Flux 0 or π in the Hubbard model on the sawtooth chain

Spin-½ electrons move on an infinite one-dimensional lattice with sites A and B in each cell. Each cell's bonds, with the far end's cell offset in brackets, are of two types:
  α (base): A–A(1), with t = 1
  β (teeth): A–B, B–A(1), with t = 1.4
Coordination numbers are 4 for A, and 2 for B.

  H = −Σ_bonds t T_ij + Σ_sites U d_i,

with T_ij = Σ_σ (c†_iσ c_jσ + h.c.), n_i = n_i↑ + n_i↓ and d_i = n_i↑ n_i↓. Here U = 6. In a second model t has the opposite sign on A–A(1), in every cell. Which has the lower ground-state energy per site e, at n = 1/4, 1/2, 1, 5/4 and 3/2 electrons per site?

Bounds are rounded outwards (lower ones down, upper ones up), and a tiny safety margin can shift even round values. Gaps come from the printed numbers.

Only the product of signs around a ring matters. The mean diagonal element of the k-th power of the matrix −t_ij sums closed walks of k steps. For k = 2 to 5 it is 4.92, −5.88, 41.7296 and −106.232 in the first model, and 4.92, 5.88, 41.7296 and 106.232 in the second, so rings of three sites tell them apart.

Lower bounds come from Anderson's argument. In a symmetry-averaged state equivalent terms have equal means, so one cell of H − μ Σ n_i has the same mean as any cluster operator h with the same total coefficient for each type of term. That mean is at least the lowest level of h over all particle numbers. In the second model the symmetries may change signs of c, so within a type a hopping on a reversed bond counts with a minus sign. The coefficients are optimized on the sites A0 B0 A1 B1, and then on A0 B0 A1 B1 A2 B2 A3, there with T_ij and S_i·S_j allowed on further pairs (S_i the spin at i), in 0.9 s a point. Sites are named by position, so B1 is site B of cell 1. Upper bounds are from matrix-product states of bond dimension up to 56. The gap between the two is given relative to the energy that the upper bound gains over uncorrelated sites, filled at random so as to minimize just the on-site terms.

For the first model at n = 1, with sites numbered from 1 as listed, the coefficients on four sites, at μ = 4.23, round to
  h = −T_13 − 1.11 T_12 − 1.38 T_23 − 0.31 T_34 + 1.64 d_1 + 4.36 d_3 + 6.05 d_2 − 0.05 d_4 − 1.5 n_1 − 2.73 n_3 − 4.32 n_2 + 0.09 n_4.
With 0, 1, 2, … electrons the lowest levels are about 0.00, −5.64, −9.75, −10.328, −10.329, −10.327, −9.73, −8.00, −4.92. The proved minimum gives e ≥ [−10.3293 + 4.23 × 2]/2 ≥ −0.9347. A separate certificate, not shown, has less rounded coefficients, and its own minimum over all particle numbers gives −0.9335.

For the second, the coefficients on four sites, at μ = 1.77, round to
  h = T_13 − 1.11 T_12 − 1.38 T_23 − 0.31 T_34 + 1.64 d_1 + 4.36 d_3 + 6.05 d_2 − 0.05 d_4 − 0.14 n_1 − 1.63 n_3 − 1.73 n_2 − 0.04 n_4.
The levels are about 0.00, −3.08, −4.81, −5.407, −5.409, −5.408, −4.83, −0.72, 4.92. The proved minimum gives e ≥ [−5.4093 + 1.77 × 2]/2 ≥ −0.9347. A separate certificate with less rounded coefficients gives −0.9336.

The table's other lower bounds, including all those on 7 sites, come from separate certificates that are not shown. Unless stated otherwise, what follows uses the better lower bound in each row.
n | model | lower bound, 4 sites | lower bound, 7 sites | upper bound | uncorrelated sites | gap
1/4 | first | −0.9934 | −0.9342 | −0.8858 | 0 | 5.5%
1/4 | second | −0.5001 | −0.4982 | −0.4976 | 0 | 0.12%
1/2 | first | −1.7016 | −1.4330 | −1.3678 | 0 | 4.8%
1/2 | second | −0.9934 | −0.9917 | −0.9915 | 0 | 0.020%
1 | first | −0.9335 | −0.8620 | −0.8322 | 0 | 3.6%
1 | second | −0.9336 | −0.8620 | −0.8322 | 0 | 3.6%
5/4 | first | 0.3076 | 0.4235 | 0.4434 | 1.5000 | 1.9%
5/4 | second | −0.0733 | 0.0857 | 0.1343 | 1.5000 | 3.6%
3/2 | first | 2.0066 | 2.0083 | 2.0085 | 3.0000 | 0.020%
3/2 | second | 1.2984 | 1.5670 | 1.6322 | 3.0000 | 4.8%

The second energy minus the first lies, at
  n = 1/4: between −0.4982 + 0.8858 = 0.3876 and −0.4976 + 0.9342 = 0.4366, so the first model is lower.
  n = 1/2: between −0.9917 + 1.3678 = 0.3761 and −0.9915 + 1.4330 = 0.4415, so the first model is lower.
  n = 1: between −0.8620 + 0.8322 = −0.0298 and −0.8322 + 0.8620 = 0.0298, so these bounds do not decide. The energies are in fact equal: up to signs of c the second model reverses every t, and so does particle–hole conjugation.
  n = 5/4: between 0.0857 − 0.4434 = −0.3577 and 0.1343 − 0.4235 = −0.2892, so the second model is lower.
  n = 3/2: between 1.5670 − 2.0085 = −0.4415 and 1.6322 − 2.0083 = −0.3761, so the second model is lower.
The 4-site bounds already decide n = 1/4, 1/2, 5/4 and 3/2. By continuity the two energies cross between n = 1/2 and 5/4.